The hyperfine ground state of a donor with 71 nuclei

A spin 1/2, S₁, has H = Σ A S₁·I (model values, MHz) with 1 × ⁷⁵As (I = 3/2, A = 40), 2 × ²⁹Si (I = 1/2, A = 24), 4 × ²⁹Si (I = 1/2, A = 20), 4 × ²⁹Si (I = 1/2, A = 15), 6 × ²⁹Si (I = 1/2, A = 10), 6 × ²⁹Si (I = 1/2, A = 6), 24 × ²⁹Si (I = 1/2, A = 5) and 24 × ²⁹Si (I = 1/2, A = 3). Bound the lowest energy E₀.

Bounds are rounded outwards (lower ones down, upper ones up), term by term in the sums for δ. Errors come from the printed bounds.

E₀ is at least the sum of the minima of H's parts, and for spins a ≤ b a dot product lies between −a(b+1) and ab. Nucleus by nucleus, E₀ ≥ −40×(1/2)×(3/2 + 1) − 2×24×(1/2)×(1/2 + 1) − 4×20×(1/2)×(1/2 + 1) − 4×15×(1/2)×(1/2 + 1) − 6×10×(1/2)×(1/2 + 1) − 6×6×(1/2)×(1/2 + 1) − 24×5×(1/2)×(1/2 + 1) − 24×3×(1/2)×(1/2 + 1) = −407.

Call the groups' total spins S₂ to S₉. A star of bonds has no sign problem, so by Perron–Frobenius the ground state has each at its largest size, K = 3/2 for S₂, 2×1/2 = 1 for S₃, 4×1/2 = 2 for S₄, 4×1/2 = 2 for S₅, 6×1/2 = 3 for S₆, 6×1/2 = 3 for S₇, 24×1/2 = 12 for S₈ and 24×1/2 = 12 for S₉. Lieb–Mattis gives its total spin, S = |3/2 + 1 + 2 + 2 + 3 + 3 + 12 + 12 − 1/2| = 36. The collinear state gives E₀ ≤ −(1/2)×(40×3/2 + 24×1 + 20×2 + 15×2 + 10×3 + 6×3 + 5×12 + 3×12) = −149, and group by group E₀ ≥ −40×(1/2)×(3/2 + 1) − 24×(1/2)×(1 + 1) − 20×(1/2)×(2 + 1) − 15×(1/2)×(2 + 1) − 10×(1/2)×(3 + 1) − 6×(1/2)×(3 + 1) − 5×(1/2)×(12 + 1) − 3×(1/2)×(12 + 1) = −210.5.

Slice the couplings into nested layers, each with one coupling to a sum of spins S(…):
  16 S₁·S₂ ≥ −16×(1/2)×(3/2 + 1) = −20
  4 S₁·S(2,3) ≥ −4×(1/2)×(5/2 + 1) = −7
  5 S₁·S(2,3,4) ≥ −5×(1/2)×(9/2 + 1) = −13.75
  5 S₁·S(2,3,4,5) ≥ −5×(1/2)×(13/2 + 1) = −18.75
  4 S₁·S(2…6) ≥ −4×(1/2)×(19/2 + 1) = −21
  S₁·S(2…7) ≥ −1×(1/2)×(25/2 + 1) = −6.75
  2 S₁·S(2…8) ≥ −2×(1/2)×(49/2 + 1) = −25.5
  3 S₁·S(2…9) ≥ −3×(1/2)×(73/2 + 1) = −56.25
So E₀ ≥ −169.

For spin 1/2 and A > 0 the ground state has every group up and the central spin down, mixed with single flip-flops. Its energy is −ΣAK/2 − δ, where the secular equation reads δ = Σ A²K/(2ΣAK + 2δ − A). Here 2ΣAK = 596 and A²K = 40²×3/2 = 2400, 24²×1 = 576, 20²×2 = 800, 15²×2 = 450, 10²×3 = 300, 6²×3 = 108, 5²×12 = 300, 3²×12 = 108. The right side falls with δ, so upper and lower bounds alternate, starting from half the largest A:
  δ ≤ 20 gives δ ≥ 2400/596 + 576/612 + 800/616 + 450/621 + 300/626 + 108/630 + 300/631 + 108/633 ≥ 4.026 + 0.941 + 1.298 + 0.724 + 0.479 + 0.171 + 0.475 + 0.17 = 8.284
  δ ≥ 8.284 gives δ ≤ 2400/572.568 + 576/588.568 + 800/592.568 + 450/597.568 + 300/602.568 + 108/606.568 + 300/607.568 + 108/609.568 ≤ 4.192 + 0.979 + 1.351 + 0.754 + 0.498 + 0.179 + 0.494 + 0.178 = 8.625
  δ ≤ 8.625 gives δ ≥ 2400/573.25 + 576/589.25 + 800/593.25 + 450/598.25 + 300/603.25 + 108/607.25 + 300/608.25 + 108/610.25 ≥ 4.1866 + 0.9775 + 1.3485 + 0.7521 + 0.4973 + 0.1778 + 0.4932 + 0.1769 = 8.6099
  δ ≥ 8.6099 gives δ ≤ 2400/573.2198 + 576/589.2198 + 800/593.2198 + 450/598.2198 + 300/603.2198 + 108/607.2198 + 300/608.2198 + 108/610.2198 ≤ 4.1869 + 0.9776 + 1.3486 + 0.7523 + 0.4974 + 0.1779 + 0.4933 + 0.177 = 8.611
So E₀ ≥ −(596/4 + 8.611) = −157.611, and E₀ ≤ −157.6099.

From above, couple spins of sizes a and b to c (a ⊗ b → c), step by step. In a coupled state Sᵢ acts as gᵢS(X) (projection theorem), with g = 1 at first. Joining X to Y adds the energy G times the product S(X)·S(Y), where G = Σ A gᵢgⱼ over the bonds between them:
  Align S(2…8) to 49/2: g = 2/49 for spin 1, 3/49 for spin 3/2, 4/49 for spin 2, 6/49 for spin 3 and 24/49 for spin 12.
  S₁ with S(2…8), 1/2 ⊗ 49/2 → 24: product (600 − 0.75 − 624.75)/2 = −12.75, G = 40×(3/49) + 24×(2/49) + 20×(4/49) + 15×(4/49) + 10×(6/49) + 6×(6/49) + 5×(24/49) = 524/49, energy −6681/49; g scales by (0.75 − 12.75)/600 = −1/50 and 51/50.
  S(1…8) with S₉, 24 ⊗ 12 → 36: product (1332 − 600 − 156)/2 = 288, G = 3×(−1/50) = −0.06, energy −17.28.
So E₀ ≤ −6681/49 − 17.28 < −153.62, with S = 36.

Diagonalizing 9 states certifies −157.6107 ≤ E₀ ≤ −157.6106 MHz. Measured from the upper end, and relative to the 8.6106 that it gains below the collinear state, the errors are 2896% for nuclei, 614% for groups, 132% for layers, <0.01% for δ's lower bound on E₀ and 46% for the coupled state. At total Sᶻ = 36, ⟨Sᶻ⟩ ≈ −0.471 for S₁, 1.486 for S₂, 0.997 for S₃, 1.996 for S₄, 1.998 for S₅, 2.998 for S₆, 2.999 for S₇, 11.998 for S₈ and 11.999 for S₉.